Relaxation rate of a facilitated spin chain

In equilibrium the sites of an infinite chain independently hold 0 or 1, with probabilities 1/5 and 4/5. Site i is redrawn at rate 1 if at least one of the sets {i + 1} and {i + 3} holds only 1's, and is frozen otherwise. Bound the generator's gap Δ.

All bounds are rounded outwards (lower ones down, upper ones up). The percentage width comes from the printed bounds, as does the percentage after “at least”, which is rounded down.

Minus the generator is H = Σhᵢ, where hᵢ = g(1 − average over site i), and the rate g depends on the context, which is written with a dot for that site. A site with 111 on its right is always mobile, so that string can spread to free any site, and only constants are invariant.

On 2 free sites (in parentheses) between fixed ones, the nonzero blocks of H are
(00,01,10,11)001 (and 2 more with this spectrum): [[4,−4,0,0], [−1,5,0,−4], [0,0,4,−4], [0,−1,−1,2]]/5, characteristic polynomial x(x − 1)(5x² − 10x + 4), eigenvalues 0, (5 − √5)/5, 1, (5 + √5)/5
(00,10)010 (and 2 more with this spectrum): [[4,−4], [−1,1]]/5, eigenvalues 0, 1
(00,01,10,11)011 (and 2 more with this spectrum): [[8,−4,−4,0], [−1,5,0,−4], [−1,0,5,−4], [0,−1,−1,2]]/5, eigenvalues 0, 1 (×2), 2

On 3 free sites, the slowest blocks of H are
(000,001,010,011,100,101,110,111)001: [[4,−4,0,0,0,0,0,0], [−1,5,0,−4,0,0,0,0], [0,0,8,−4,0,0,−4,0], [0,−1,−1,6,0,0,0,−4], [0,0,0,0,4,−4,0,0], [0,0,0,0,−1,5,0,−4], [0,0,−1,0,0,0,5,−4], [0,0,0,−1,0,−1,−1,3]]/5, characteristic polynomial x(x − 1)²(5x² − 10x + 4)(25x³ − 100x² + 115x − 32), eigenvalues 0, 0.409, (5 − √5)/5, 1 (×2), (5 + √5)/5, …
(000,010,100,110)010 (and 2 more with this spectrum): [[4,−4,0,0], [−1,5,0,−4], [0,0,4,−4], [0,−1,−1,2]]/5, characteristic polynomial x(x − 1)(5x² − 10x + 4), eigenvalues 0, (5 − √5)/5, 1, (5 + √5)/5

A short certificate, checked exactly, is M = {h₁,h₂} + 0.3{h₁,h₃} + 0.7{h₂,h₄} + {h₁,h₄} + ΣᵢΣ_P aᵢ(P) Pᵢ ≥ 0, where h = ΣP, with one projector P for each context:
context | a₁, a₂, a₃, a₄ | 1 − Σa
·001 | 0.2, −0.35, 0.2, 0.43 | 0.52
·011 | 0, 0.2, 0.1, 0.18 | 0.52
·100 | 0.01, 0.45, 0.01, 0.01 | 0.52
·101 | 0.2, 0, 0.2, 0.08 | 0.52
·110 | 0.45, 0.01, 0.01, 0.01 | 0.52
·111 | 0.3, 0.1, 0, 0.08 | 0.52
The anticommutators have total weight 1 at each distance up to 3, as in H², and farther terms commute and have products ≥ 0. So the translates of M add up to at most H² − 0.52H, and Δ ≥ 0.52.

Upper bounds. A test function Σₓe^(ikx)uₓ gives Δ ≤ f/S, its Dirichlet form over its variance, per site. Below, [w] is 1 where the string w occurs and 0 elsewhere. For u = [0] at k = 0, f sums probability × rate × |change|² over one direction of each move that contributes: (1→0)001 16/625 × 1/5 × 1; (1→0)011 64/625 × 1/5 × 1; (1→0)1 16/25 × 1/5 × 1. S is the Fourier sum of the covariances at all distances, and both come from unrounded values. The best few distinct bounds from each length of string, with k the best multiple of π/2 or π/3 for each u:
u | mean | covariance at distance 0, 1, … | k | S | f | Δ ≤
[0] | 1/5 | 4/25 | 0 | 4/25 | 96/625 | 24/25
[10] | 4/25 | 84/625, −16/625 | π | 116/625 | 592/3125 | 148/145
[11] | 16/25 | 144/625, 64/625 | 0 | 272/625 | 1424/3125 | 89/85
[101] | 16/125 | 0.112, −256/15625, 64/15625 | π | 2384/15625 | 12032/78125 | 752/745
[111] | 64/125 | 0.250, 0.147, 0.0655 | 0 | 2112/3125 | 11904/15625 | 62/55
[1111] | 256/625 | 0.242, 0.160, 0.0944, 0.0419 | 0 | 0.834 | 1.01 | 1.22
[11111] | 1024/3125 | 0.220, 0.155, 0.102, 0.0604, … | 0 | 0.9090 | 1.184 | 1.31
[111111] | 0.262 | 0.193, 0.141, 0.0991, 0.0655, … | 0 | 0.916 | 1.28 | 1.40
Optimizing u on 2, 3, 7, 9 sites (2, 4, 64, 256 parameters, 0.3 s) gives Δ ≤ 0.953, 0.953, 0.889, 0.889.

Lower bounds. Let εₘ be the least nonzero level of m consecutive terms with the worst fixed boundary. Terms more than 3 apart commute, so their products are ≥ 0, and ‖h‖ ≤ 1. Squaring the block and adding its translates, as Knabe did, then gives Δ ≥ (mεₘ − 3²)/(m − 3), which no length below makes positive. More flexibly, a semidefinite program makes Σᵢⱼhᵢhⱼ/(m − |i − j|) − γΣhᵢ/m + Y⊗1 − 1⊗Y ≥ 0 on the block, where Y acts on the excited states of m − 1 terms, within each class of strings that they connect. Over all translates Y cancels and only distant products are missing, so H² ≥ γH and Δ ≥ γ.
m | largest matrix | εₘ ≥ | that boundary | unknowns in Y | γ | seconds
4 | 16 | 0.4086 | …001 | 187 | 0.552 | 0.08
5 | 32 | 0.4086 | …001 | 811 | 0.552 | 0.2
6 | 64 | 0.4086 | …001 | 3371 | 0.552 | 5
7 | 128 | 0.4086 | …001 | – | not run | 0.07
8 | 256 | 0.4086 | …001 | – | not run | 0.3

What mattered at m = 5. Each version of that inequality is limited by a worst block state (uncertified), whose products at distance 0, 1, … add up to about the best γ, in units of its energy. With Y = 0 it has ≈0, 12, 38, 38, 12% of its energy on successive terms (averaged over degenerate states), whereas Y forces equal shares.
version | % of its energy in the leading contexts | products by distance | γ
Y = 0 | ·100: 54, ·001: 24, ·110: 22 | 1.000, −0.752, 0.019, ≈0, ≈0 | 0.266
no products beyond distance 3 | ·100: 50, ·110: 50 | 1.000, −0.447, ≈0, ≈0 | 0.552
full | ·100: 50, ·110: 50 | 1.000, −0.447, ≈0, ≈0, ≈0 | 0.552

So 0.552 ≤ Δ ≤ 0.889, a width of 38% of the upper bound. The level ε₈ ≤ 0.4087, with ≈0, ≈0, ≈0, ≈0, 12, 38, 38, 12% of its energy on successive terms (averaged over its degenerate states), lies at least 25% below Δ: the ends put it inside the bulk gap.